Slowest relaxation of a stirred mixture of 4 species

N particles react by
A + B ⇌ A + C, k = 2 forward, 3 back
A + B ⇌ 2B, k = 1 forward, 1 back
A + B ⇌ B + C, k = 2 forward, 3 back
A + C ⇌ B + D, k = 3 forward, 2 back
A + D ⇌ 2D, k = 1 forward, 1 back
2B ⇌ 2D, k = 1 forward, 1 back
2C ⇌ C + D, k = 3 forward, 2 back
at rates k·nn′/N, or k·n(n − 1)/N for like reactants. Bound the master equation's least nonzero decay rate Δ, over all compositions, as N → ∞.

All bounds are rounded outwards (lower ones down, upper ones up). The percentage width comes from the printed bounds.

Write dp/dt = −Hp/N. Detailed balance holds at A:B:C:D = 3:3:2:3, so H is similar to a sum of positive terms hᵢⱼ, one for each pair of particles. Two particles: H = [[5,−3,0,−2,−3,0,0], [−2,6,0,0,0,−2,0], [0,0,1,0,0,0,−2], [−1,0,0,4,0,0,−2], [−2,0,0,0,3,0,0], [0,−3,0,0,0,2,0], [0,0,−1,−2,0,0,4]] on AB,AC,AD,BB,BC,BD,DD; H = [[6,−2], [−6,2]] on CC,CD; and H = 0 on any other pair. So a pair term has norm at most 9.105.

Upper bounds. The fractions obey a′ = −3ab − 3ac − ad + b² + 3bc + 2bd + d², b′ = −ab + 6ac − 3b² − 2bd + 2d², c′ = 4ab − 6ac − 3bc + 2bd − 3c² + 2cd, d′ = 3ac + ad + 2b² − 2bd + 3c² − 2cd − 3d². Near an equilibrium, linear observables are eigenfunctions up to an error of order 1/√N, so each nonzero eigenvalue x of the linearized dynamics is at least Δ. Among the species present, its matrix is minus the Jacobian. For absent species it is instead minus the rate matrix of one such particle in that background, which counts as lost when a reaction leaves two of them. For example, by composition A:B:C:D,
1:0:0:0 has [[0,0,0,0], [0,5,−3,0], [0,−2,6,0], [0,0,0,1]], x(x − 1)(x − 3)(x − 8) = 0, so Δ ≤ 1.
3:3:2:3 has [[18,−9,0,−9], [−9,27,−18,−6], [0,−12,33,−10], [−9,−6,−15,25]]/11, x(121x³ − 1133x² + 3357x − 3159) = 0, so Δ ≤ 2.035.

Lower bounds. H² sums products of pair terms that coincide (≥ 0), share one particle (T) or are disjoint (R ≥ 0). If T + tR ≥ κH for n particles and some fixed t, averaging over the n-subsets of N particles gives T + tR(n − 3)/(N − 3) ≥ κH(N − 2)/(n − 2). For large N the left side is at most H², so Δ ≥ κ/(n − 2).

Lower bounds on Δ as n grows. Knabe's version uses only the n-particle gap ε and the pair term's norm, and the other columns are κ/(n − 2):
n | largest matrix | gap ε of H ≥ | Knabe (ε − 9.105)/(n − 2) | t = 0 | t = 1 | t = 100 | seconds
3 | 19 | 0.9563 | none | fails (≈ −4.4) | fails (≈ −4.4) | fails (≈ −4.4) | 0.01
4 | 34 | 1.624 | none | fails (≈ −2.2) | fails (≈ −1.2) | 0.818 | 0.02
5 | 55 | 2.323 | none | fails (≈ −1.1) | fails (≈ −0.044) | 0.956 | 0.04
7 | 119 | 3.917 | none | fails (≈ −0.16) | 0.420 | 0.986 | 0.07
10 | 285 | 6.695 | none | 0.222 | 0.599 | 0.9934 | 0.4

So 0.9934 ≤ Δ ≤ 1, a width of 0.66% of the upper bound. A worst state (uncertified) at n = 10, t = 100 has mean composition 90:≈0:≈0:10%, against 100:0:0:0% for the best equilibrium above.